Two proposed lower bounds for one electron and charges 1 and 1/4 at R = 1.8

In atomic units and in the continuum, h = −∇²/2 − 1/r₁ − 1/(4r₂), with the centres fixed 1.8 apart. E is its lowest level.
Test these claims.
(a) By Teller's theorem the total energy, with the repulsion (1/4)/1.8, is at least that of the separated parts, so E ≥ −1/2 − (1/4)/1.8.
(b) Each centre binds the electron by at most its own 1s energy, so E ≥ −1/2 − 1/32.

Final and intermediate bounds are rounded outwards (lower ones down, upper ones up) unless marked otherwise, with their coefficients and those of P rounded in the safe direction. The gap comes from the printed bounds.

1. A bound that holds. Put ξ = (r₁ + r₂)/1.8, η = (r₂ − r₁)/1.8, x = (1 − η)/2 and ψ = (ξ + c)^σ·e^(βη − pξ)P(x), with σ = 2.25/(2p) − 1. Then hψ/ψ + 2p²/1.8² = (GP/P − f)/(2r₁r₂), where y = 1/(ξ + c),
f = σ[2pc + σ + 1 − 2(p(c² − 1) + cσ)y + (σ − 1)(c² − 1)y²] and GP = x(1 − x)(4(p² − β²)P + 4βP′ − P″) + (1 − 2x)((2β − 1.35)P − P′).
By Barta's inequality, P > 0 and GP ≥ P·max f prove that h is at least −2p²/R², with R the distance between the centres. P comes from the power series, and a polynomial is nonnegative on [0, 1] if its coefficients' running sums are.
At p = 1.03, σ = 2.25/2.06 − 1 ≈ 0.092233, and c = 1 gives f ≤ 0.291 − 0.017y ≤ 0.291 for 0 < y ≤ 1/2.
With β = 0.6, P = 1 − 0.45x + 0.33x² has GP − 0.291P = 0.009 + 0.00205x + 0.29825x² + 0.701808x³ − 0.925188x⁴, with running sums 0.009, 0.01105, 0.3093, 1.011108, 0.08592.
So E ≥ −2·1.03²/1.8² ≥ −0.6549.

2. A trial state. Take e^(−0.98ξ)Y with Y = 1 + 0.8η + 0.4η². The volume element is (ξ² − η²)dξ dη. So for charges Z₁ and Z₂ and a decay rate w in ξ, ⟨h⟩ = 2⟨w²(ξ² − 1) + (1 − η²)Y′²/Y² − R(Z₁ + Z₂)ξ − R(Z₁ − Z₂)η⟩/(R²⟨ξ² − η²⟩), with separate averages over ξ and η. The weight e^(−1.96ξ) on ξ > 1 gives ⟨ξ⟩ = 74/49 and ⟨ξ²⟩ = 6101/2401. Also
Y² = 1 + 1.6η + 1.44η² + 0.64η³ + 0.16η⁴ and (1 − η²)Y′² = 0.64 + 1.28η − 1.28η³ − 0.64η⁴.
The weight Y² has mean 1.512 on |η| < 1, and gives ⟨η⟩ = 248/567, ⟨η²⟩ = 1691/3969 and ⟨(1 − η²)Y′²/Y²⟩ = 64/189. So
⟨h⟩ ≈ 2(0.98²·1.54102 + 0.338624 − 2.25·1.51020 − 1.35·0.437390)/(1.8²(2.54102 − 0.426052)), and ⟨h⟩ ≤ −0.6332.

3. The claims.
(a) comes to about −0.6389, which the bounds here don't decide. The argument fails. Teller's theorem is about the Thomas–Fermi functional, not the Schrödinger equation.
(b) comes to −0.5313 (rounded down), and is false: the trial state lies at least 0.1019 below it. Each 1s energy uses the whole kinetic energy, and h has it only once.

Result: −0.6549 ≤ E ≤ −0.6332. The gap is 3.4% of the trial state's total binding, 0.6332.